Order of two Bloch levels at k = (1/2, 1/2, 0) in a body-centred tetragonal lattice with space group I4̄m2

A particle in the infinite continuum has H = −∇² + V, with

V = −0.1 C₁ − 0.2 C₂
C₁ = cos x cos z + cos y cos z
C₂ = cos x sin z − cos y sin z

The coordinates are the phases bᵢ·r of the conventional cell's reciprocal basis, so ∇² = ∂x² + ∂y² + 0.25∂z², with energies in units of ħ²b₁²/2m. Reciprocal vectors G = (h, j, l) have integer entries with h + j + l even, and |G|² = h² + j² + 0.25l².

At Bloch vector k = (1/2, 1/2, 0), sector A is even under (x, y, z) → (−x, −y, z) and (−y, −x, −z). Sector B is odd under (−x, −y, z) and (−y, −x, −z). Bound their lowest levels, E_A and E_B, and Δ = E_B − E_A.

Bounds are rounded outwards (lower ones down, upper ones up). Percentages, and bounds on Δ for this V, come from the printed numbers.

Term by term V ≥ −(0.1×2 + 0.2×2) = −0.6, and subdividing the cell proves V ≥ v = −0.401.

Sector A has symmetrized waves of kinetic energy 0.5, 0.75, 1.5, …, of which eight are needed.

function | kinetic energy t | mean square
f₁ = cos(x/2 + y/2) | 0.5 | 1/2
f₂ = cos(x/2 − y/2) cos z | 0.75 | 1/4
f₃ = cos(x/2 + y/2) cos 2z | 1.5 | 1/4
f₄ = cos(3x/2 − y/2) + cos(x/2 − 3y/2) | 2.5 | 1
f₅ = cos(3x/2 + y/2) cos z + cos(x/2 + 3y/2) cos z | 2.75 | 1/2
f₆ = cos(3x/2 + y/2) sin z − cos(x/2 + 3y/2) sin z | 2.75 | 1/2
f₇ = cos(3x/2 − y/2) cos 2z + cos(x/2 − 3y/2) cos 2z | 3.5 | 1/2
f₈ = cos(3x/2 − y/2) sin 2z − cos(x/2 − 3y/2) sin 2z | 3.5 | 1/2

C₁f₁ = f₂ + (1/2) f₅
C₂f₁ = (1/2) f₆
Vf₁ = −0.1 f₂ − 0.05 f₅ − 0.1 f₆
C₁f₂ = (1/2) f₁ + (1/2) f₃ + (1/4) f₄ + (1/4) f₇
C₂f₂ = (1/4) f₈
Vf₂ = −0.05 f₁ − 0.05 f₃ − 0.025 f₄ − 0.025 f₇ − 0.05 f₈

So f₁ has energy θ = 0.5, and squared couplings (after normalization) w₂ = 0.1²/2 = 0.005, w₅ = 0.05² = 0.0025 and w₆ = 0.1² = 0.01. Orthogonal to f₁ and f₂, H ≥ t + v ≥ 1.5 − 0.401 = 1.099. So E = 0.474 is a lower bound if the Schur complement of H − E on f₁ and f₂ is nonnegative. Each other function lowers that by at most the product of its couplings over t + v − E, which leaves 1/2 × [[a, b], [b, c]], with
a = 0.026 − 0.0125/1.875 ≥ 0.0193
c = 0.138 − 0.00125/0.625 − 0.00125/1.625 − 0.003125/2.625 ≥ 0.134
b = −0.05
As a > 0 and ac ≥ b², E_A ≥ 0.474. From above, f₁ + u f₂ has energy (0.5 − 0.1 u + 0.375 u²)/(1 + 0.5 u²), and u = 0.37 gives E_A ≤ 0.482.

Sector B starts at t = 0.5, 0.75, 1.5, …, of which eight are needed.

function | t | mean square
g₁ = sin(x/2 + y/2) | 0.5 | 1/2
g₂ = sin(x/2 − y/2) sin z | 0.75 | 1/4
g₃ = sin(x/2 + y/2) cos 2z | 1.5 | 1/4
g₄ = sin(3x/2 − y/2) − sin(x/2 − 3y/2) | 2.5 | 1
g₅ = sin(3x/2 + y/2) sin z − sin(x/2 + 3y/2) sin z | 2.75 | 1/2
g₆ = sin(3x/2 + y/2) cos z + sin(x/2 + 3y/2) cos z | 2.75 | 1/2
g₇ = sin(3x/2 − y/2) sin 2z + sin(x/2 − 3y/2) sin 2z | 3.5 | 1/2
g₈ = sin(3x/2 − y/2) cos 2z − sin(x/2 − 3y/2) cos 2z | 3.5 | 1/2

C₁g₁ = (1/2) g₆
C₂g₁ = −g₂ + (1/2) g₅
Vg₁ = 0.2 g₂ − 0.1 g₅ − 0.05 g₆
C₁g₂ = (1/4) g₇
C₂g₂ = −(1/2) g₁ + (1/2) g₃ + (1/4) g₄ − (1/4) g₈
Vg₂ = 0.1 g₁ − 0.1 g₃ − 0.05 g₄ − 0.025 g₇ + 0.05 g₈

Here θ = 0.5, and w₂ = 0.2²/2 = 0.02, w₅ = 0.1² = 0.01 and w₆ = 0.05² = 0.0025. Keeping g₁ and g₂, with E = 0.426 below 1.5 − 0.401:
a = 0.074 − 0.0125/1.923 ≥ 0.0674
c = 0.162 − 0.005/0.673 − 0.005/1.673 − 0.003125/2.673 ≥ 0.1504
b = 0.1
As a > 0 and ac ≥ b², E_B ≥ 0.426. From above, g₁ + u g₂ has energy (0.5 + 0.2 u + 0.375 u²)/(1 + 0.5 u²), and u = −0.64 gives E_B ≤ 0.437.

So far −0.056 ≤ Δ ≤ −0.037, which already puts B lower. Now let P project on a sector's n functions of least kinetic energy, listed above or not. Ritz's upper bound ignores the rest. Schur's lower bound keeps the couplings to them, but lowers V to −0.401 among them. Aronszajn's lowers W = V + 0.401 ≥ 0 to WP(PWP)⁻¹PW, and also bounds the second level, which Temple's inequality needs.

sector | n | Ritz (upper) | Schur | Aronszajn | Temple | (upper − best lower)/splitting | time
A | 1 | 0.50 | 0.32 | 0.33 | −0.26 | 360% | 4 ms
A | 3 | 0.4813 | 0.4747 | 0.4749 | 0.4378 | 14% | 4 ms
A | 7 | 0.47609 | 0.47589 | 0.47590 | 0.47434 | 0.40% | 4 ms
A | 18 | 0.4759239 | 0.4759226 | 0.4759226 | 0.4758962 | 0.0028% | 5 ms
A | 40 | 0.47592274 | 0.47592273 | 0.47592273 | 0.47592271 | 2.1×10⁻⁵% | 7 ms
B | 1 | 0.50 | 0.26 | 0.29 | 0.14 | 444% | 5 ms
B | 3 | 0.4347 | 0.4275 | 0.4278 | 0.3967 | 15% | 4 ms
B | 7 | 0.42909 | 0.42860 | 0.42860 | 0.42548 | 1.0% | 4 ms
B | 18 | 0.4286633 | 0.4286611 | 0.4286611 | 0.4286270 | 0.0047% | 5 ms
B | 40 | 0.42866127 | 0.42866126 | 0.42866126 | 0.42866124 | 2.1×10⁻⁵% | 7 ms

Hence −0.04726148 ≤ Δ ≤ −0.04726146, and B is lower. Among all the levels at this k (uncertified), E_A is band 2 and E_B is band 1.

First-order perturbation theory gives Δ = 0, missing the splitting. Second order gives 0.5 − 0.005/0.25 − 0.0125/2.25 ≈ 0.47444 for A, which is provably too low, by about 3.1% of |Δ|. For B it gives 0.5 − 0.02/0.25 − 0.0125/2.25 ≈ 0.41444, which is provably too low, by about 30% of |Δ|.

With λV in place of V, the two unrounded second-order sums predict Δ ≈ −0.06 λ².

λ | predicted | certified Δ
−1 | −0.0600 | [−0.0473, −0.0472]
0.25 | −0.00375 | [−0.00368, −0.00367]
0.5 | −0.0150 | [−0.0140, −0.0139]
1 | −0.0600 | [−0.0473, −0.0472]
2 | −0.240 | [−0.135, −0.134]
4 | −0.960 | [−0.339, −0.338]